The 4fφ level of CH⁶⁺ at R = 2.5 bohr

An electron in ℝ³ has H = −½Δ − 6/r_A − 1/r_B in atomic units, with A and B fixed 2.5 apart. In ξ = (r_A+r_B)/2.5 and η = (r_B−r_A)/2.5, 4fφ has axial angular momentum m = 3, no node in ξ and no node in η. We enclose the 4fφ eigenvalue E.

Bounds are rounded outwards (lower ones down, upper ones up). Gaps and percentages come from the printed numbers, unless stated otherwise.

At R = 0 the level is the 4f state of charge 7, at −49/32. At large R, 4fφ becomes A's n = 4 parabolic state with n₁ = 0, n₂ = 0, at −9/8.

With E = −(8/25)p², 2r_Ar_B(H−E) splits into
X = −∂(ξ²−1)∂ + 9/(ξ²−1) + p²(ξ²−1) − 17.5ξ on ξ > 1 and Y = −∂(1−η²)∂ + 9/(1−η²) + p²(1−η²) − 12.5η on |η| < 1.
Let α be X's lowest eigenvalue, and β Y's lowest. Both grow with p, and they cancel at the p of 4fφ. So any p and λ with α ≥ λ ≥ −β prove E ≥ −(8/25)p², and the reverse inequalities prove the reverse.

For a lower bound take p = 2.11 and λ = −13.45, and put ν = 17.5/2p = 875/211 and x = 4.22(ξ−1). Expand in Laguerre functions, f = x^(3/2) e^(−x/2) Σ cₖLₖ⁽³⁾(x), whose squared norms go as the binomials C(k+3,3). X is the diagonal 8.44(k+2) − ν(ν−1) − 17.5, plus D†D with D = x d/dx + x/2 − 664/211, minus 18.99/(x+8.44). D†D is a sum of squares that link neighbouring k. The last term is −9/4 plus more squares, since f²x/(x+8.44) is the minimum of (f−d)² + xd²/8.44 over a second series d with coefficients dₖ. Dropping the squares that reach k ≥ 2 can only lower X + 13.45. It leaves a diagonal tail ≥ 14.4 and this form, exact in the proof and rounded here:
−2.470c₀² + 23.88c₁² + (1.647c₀ + 4c₁)² + 2.25(c₀ − d₀)² + 9(c₁ − d₁)² + 1.066(d₀ − d₁)².
Gaussian elimination, here and below on the exact form, gives the pivots 3.32 (d₀), 0.966 (c₀), 9.18 (d₁), 2.15 (c₁). Each negative one counts an eigenvalue under λ, and with no negative pivot, α ≥ −13.45.

On series Σ (2l+1)uₗPₗ⁽³⁾(η) of associated Legendre functions, Y − 13.45 has the form Σ C(l+3,6)[(2l+1)(l²+l−25.95)uₗ² + 12.5(l+4)(uₗ−uₗ₊₁)² + 4.4521(l+4)(l+5)(uₗ−uₗ₊₂)²/(2l+3)]. Dropping the squares that reach l ≥ 7 leaves a tail ≥ 30.05 and this symmetric 4×4 band matrix:
l | diagonal | to l+1 | to l+2 | pivot
3 | 17.55 | −87.5 | −27.70 | 17.6
4 | 616.6 | −700 | −204.0 | 180
5 | 5125 | −3150 | – | 1188
6 | 20881 | – | – | 6523
With no negative pivot, β ≥ 13.45 and E ≥ −(8/25)(2.11)² ≥ −1.425.

For an upper bound keep every square, but set the coefficients with k ≥ 2 or l ≥ 7 to zero, which can only raise α and β. At p = 2.09, λ = −13.6 and ν = 875/209, X + 13.6 gives
−2.771c₀² + 22.36c₁² + (1.687c₀ + 4c₁)² + 4(0.6866c₁)² + 2.25(c₀ − d₀)² + 9(c₁ − d₁)² + 1.077(d₀ − d₁)² + 5.383d₁²,
which is about −2.8 at (d₀, c₀, d₁, c₁) = (4, 6, 0, −1), so α < −13.6. Y − 13.6 gives Σ C(l+3,6)[(2l+1)(l²+l−26.1)uₗ² + 12.5(l+4)(uₗ−uₗ₊₁)² + 4.3681(l+4)(l+5)(uₗ−uₗ₊₂)²/(2l+3)], which is about −11534 at (u₃, u₄, u₅, u₆) = (200, 36, 6, 1). So β < 13.6 and E < −1.397.

Keeping N Laguerre and L Legendre terms, and tuning p, gives these bounds on E. The spreads are the distances between the two bounds on α, and on β, at the true p.
N | L | α spread | β spread | lower | upper | gap/(−E) | time
0 | 0 | – | – | −3.18 | none | – | 6 ms
2 | 2 | 0.05 | 8 | −2.14 | −1.38 | 54% | 8 ms
2 | 4 | 0.05 | 0.1 | −1.419 | −1.408 | 0.78% | 7 ms
3 | 6 | 7×10⁻⁵ | 0.0002 | −1.409225 | −1.409207 | 0.0013% | 7 ms
4 | 8 | 1×10⁻⁶ | 1×10⁻⁷ | −1.409209139 | −1.409209063 | 5.4×10⁻⁶% | 8 ms
The first row, with no squares, solves 8p + 8.75/p − 76.5625/p² = 20.25. With long cuts but one whole group of squares omitted, the bound is −2.19 without 12.5(1−η) (55% too low), −1.71 without p²(1−η²) (21% too low), −1.52 without D†D (7.9% too low) and −1.461 without the differences of the dₖ (3.7% too low).

Uncertified, the eigenfunctions of X and Y for 4fφ have ⟨ξ⟩ = 2.248, ⟨ξ²⟩ = 5.403, ⟨η⟩ = 0.335 and ⟨η²⟩ = 0.197. So ⟨1/r_A⟩ = (4/5)(2.248 + 0.335)/(5.403 − 0.197) = 0.397, ⟨1/r_B⟩ = (4/5)(2.248 − 0.335)/(5.403 − 0.197) = 0.294. Their unrounded values give ⟨−½Δ⟩ = 1.27 and, by the virial theorem, dE/dR = 0.057.

Going through the united atom's n = 4 shell, cuts that reach a gap of 0.01% before rounding give:
level | ξ, η nodes | p | N | L | E
4sσ | 3, 0 | 2.0 | 6 | 7 | [−1.3095, −1.3094]
4pσ | 2, 1 | 2.1 | 5 | 8 | [−1.3733, −1.3731]
4pπ | 2, 0 | 2.0 | 4 | 7 | [−1.3357, −1.3355]
4dσ | 1, 2 | 2.2 | 4 | 9 | [−1.5492, −1.5491]
4dπ | 1, 1 | 2.1 | 4 | 8 | [−1.4255, −1.4254]
4dδ | 1, 0 | 2.1 | 4 | 6 | [−1.3702, −1.3701]
4fσ | 0, 3 | 2.4 | 4 | 9 | [−1.8300, −1.8297]
4fπ | 0, 2 | 2.2 | 4 | 8 | [−1.5814, −1.5813]
4fδ | 0, 1 | 2.1 | 3 | 7 | [−1.4706, −1.4705]
4fφ | 0, 0 | 2.1 | 3 | 6 | [−1.4093, −1.4092]
This proves 4fσ < 4fπ < 4dσ < 4fδ < 4dπ < 4fφ < 4pσ < 4dδ < 4pπ < 4sσ.